Second-order bounds on the quadrupole moment Θ_xx of 7-aminocoumarin

7-Aminocoumarin, C₉H₇NO₂, has the SMILES Nc1ccc2ccc(=O)oc2c1, whose order numbers its heavy atoms. It is held planar, with these (y, z) in Å: N1 (1.40, −3.08), C2 (0.68, −1.92), C3 (−0.74, −1.95), C4 (−1.46, −0.78), C5 (−0.83, 0.48), C6 (−1.51, 1.74), C7 (−0.81, 2.91), C8 (0.64, 2.93), O9 (1.35, 3.91), O10 (1.27, 1.68), C11 (0.58, 0.50), C12 (1.33, −0.67), H on N1 (2.41, −3.07), H on N1 (0.94, −3.98). The other hydrogens lie on the outer bisectors, with C–H = 1.09 Å. Ĥ is the Coulomb Hamiltonian of 8 of its 14 valence π electrons (76 electrons in all are frozen) in 8 orbitals: π₄² π₅² π₆² π₇² of Hartree–Fock (RHF) in 6-31G, and the lowest 4 of the 5 virtual π combinations closest to the STO-3G space. Its rounded integrals define a finite-basis problem, not the continuum one. Energies are in Eh, with totals counted from E(RHF) = −548.848 Eh. The Fock levels are π₄ −0.483 (23% on C5), π₅ −0.398 (21% each on C6 and C7), π₆ −0.348 (35% on C12), π₇ −0.290 (23% on C5), π₈ 0.133 (27% on C6), π₉ 0.210 (33% on C11), π₁₀ 0.242 (18% on C8) and π₁₁ 0.350 (22% each on C7 and C8). Percentages are uncertified weights of orbitals on atoms and, below, of vectors in excitations i → a of the RHF determinant (only the largest are listed).

ψ is the lowest of 1764 ¹A′ states (in Cs), and A is the quadrupole moment Θ_xx, ½Σq(3x² − r²) over all charges q, about the centre of nuclear charge (in ea₀²). Operators are projected on these states. Enclose ⟨A⟩ in ψ with a width quadratic in the error of the trial states φ: configuration interaction truncated by excitation rank. A sharp floor under the second level may be used. Bounds are rounded outwards. Widths are taken from the printed bounds; other table entries, intermediate steps and diagnostics use unrounded values.

As exceptions, shares of the width and ratios quoted in the text come from the printed numbers. The bound s on the sine of φ's angle to ψ is rounded up.

The one-electron matrix of A has the rounded eigenvalues 1.85, 2.54, 6.05, 7.12, 8.78, 11.48, 14.84, 18.42, and the nuclei and frozen electrons add −77.49. Filling the unrounded ones from either end with 4 pairs gives A₋ = −42.4 ≤ A ≤ A₊ = 29.6. The second ¹A′ level (78% π₇ → π₈), rounded down, is β = 0.195. A verified Cholesky factorization of Ĥ − β plus a rank-one term proves that only ψ lies below it (this step needs the whole matrix, and is not timed below). Let E and a be the means in φ, r = (Ĥ − E)φ, σ = ‖r‖ and f = (A − a)φ. By Temple and Eckart, the sine of φ's angle to ψ is at most s = σ/√(σ² + (β − E)²).

For x ⊥ φ, subtracting [Ĥ, |x⟩⟨φ| − |φ⟩⟨x|] from A leaves ⟨A⟩ unchanged since ψ is an eigenstate (the hypervirial theorem). In φ, the mean becomes a′ = a − 2⟨r, x⟩ and the spread ρ = ‖f − Kx‖, where K is Ĥ − E projected off φ. Splitting ψ along and across φ then puts ⟨A⟩ between a′ ∓ 2sρ + s²(A∓ − a′ ∓ 2σ‖x‖), and solving Kx ≈ f removes the term linear in s.

CISDTQ5 has E = −0.0528 and σ = 0.006893, so s = 0.006893/√(0.006893² + 0.2478²) ≈ 0.0279. It has a = −6.0522, ‖f‖ = 8.835 and ⟨r, f⟩ = 1.84×10⁻⁵. On f, K has mean 0.42205 and root mean square 0.43904, so the best multiple is x = (0.42205/0.43904²) f = 2.19 f, with ρ = 8.835×√(1 − (0.42205/0.43904)²) ≈ 2.43. With x minimizing ρ among m vectors f, Kf, …:
m | ms | ρ | ‖x‖ | a′ | 2sρ | lower | upper
0 | – | 8.84 | 0 | −6.0522 | 0.491 | −6.6 | −5.5
1 | 8 | 2.43 | 19.3 | −6.0523 | 0.135 | −6.22 | −5.88
2 | 15 | 1.07 | 21.7 | −6.0524 | 0.0593 | −6.15 | −5.96
4 | 22 | 0.357 | 22.6 | −6.0523 | 0.0198 | −6.101 | −6.004
8 | 32 | 0.0494 | 22.8 | −6.0523 | 0.00275 | −6.084 | −6.021
16 | 48 | 0.000736 | 22.8 | −6.0524 | 4.10×10⁻⁵ | −6.081 | −6.024

At m = 8 the bounds are −6.0523 − 0.00275 − 0.000773×(36.35 + 0.31) and −6.0523 + 0.00275 + 0.000773×(35.65 + 0.31). The two terms in ρ are then 8.7% of the width, against 89% at m = 0. The last x is 30% π₇ → π₁₀, 29% π₅ → π₈ and 16% π₆ → π₈, and its largest contributions to a′ − a are −0.00013 (π₅² π₆² π₇² → π₈² π₉² π₁₀²), −5.8×10⁻⁵ (π₅² π₆² π₇² → π₈² π₉² π₁₀ π₁₁) and 4.4×10⁻⁵ (π₄ π₅ π₆² π₇² → π₈² π₉² π₁₀²).

Diagonalization gives −6.05236, from which these errors are counted. Each row uses the first m within 15% of its best width, and the last column divides its width by 0.0393, the distance from RHF's −6.0131 to the uncertified true −6.0524 (A₋ or A₊ marks a bound no better than that):
φ | dimension | σ | s | error of a | of the last a′ | width at m = 0 | m used | lower | upper | relative width
RHF | 1 | 0.201 | 0.718 | 0.039 | 0.024 | 67 | 2 | −34 | 21 | 1400
CISD | 153 | 0.0622 | 0.247 | −0.018 | 0.0032 | 14 | 4 | −8.7 | −3.4 | 130
CISDT | 569 | 0.0548 | 0.218 | 0.0069 | 0.0016 | 12 | 4 | −8.2 | −4.0 | 110
CISDTQ | 1195 | 0.00960 | 0.0388 | −0.0012 | 5.1×10⁻⁵ | 1.5 | 8 | −6.12 | −5.99 | 3.3
CISDTQ5 | 1611 | 0.00689 | 0.0279 | 0.00011 | 1.2×10⁻⁵ | 1.1 | 8 | −6.084 | −6.021 | 1.6
CISDTQ56 | 1747 | 0.000420 | 0.00170 | −1.3×10⁻⁵ | 1.4×10⁻⁷ | 0.061 | 16 | −6.05247 | −6.05225 | 0.0056

From CISD to CISDTQ56, s falls 150-fold, the plain width 230-fold and the corrected one 24000-fold. The RHF value, −6.013094, is first excluded by CISDTQ5, and CISDTQ56 proves that correlation in this space lowers ⟨A⟩ by 0.03915 to 0.03938 ea₀². ⟨A⟩ is negative, as CISD is the first to prove. Of the uncertified shift, −0.0393, changes of occupation (chiefly π₅ −0.034, π₆ −0.044, π₇ −0.050, π₈ +0.055 and π₉ +0.042) supply −0.0475. The other 0.0082 is off-diagonal, A_pq times the density matrix, with its largest terms from π₇–π₁₀ (2×3.98×0.0184 ≈ 0.15), π₅–π₈ (2×3.89×(−0.0140) ≈ −0.11) and π₄–π₅ (2×2.91×0.0142 ≈ 0.083).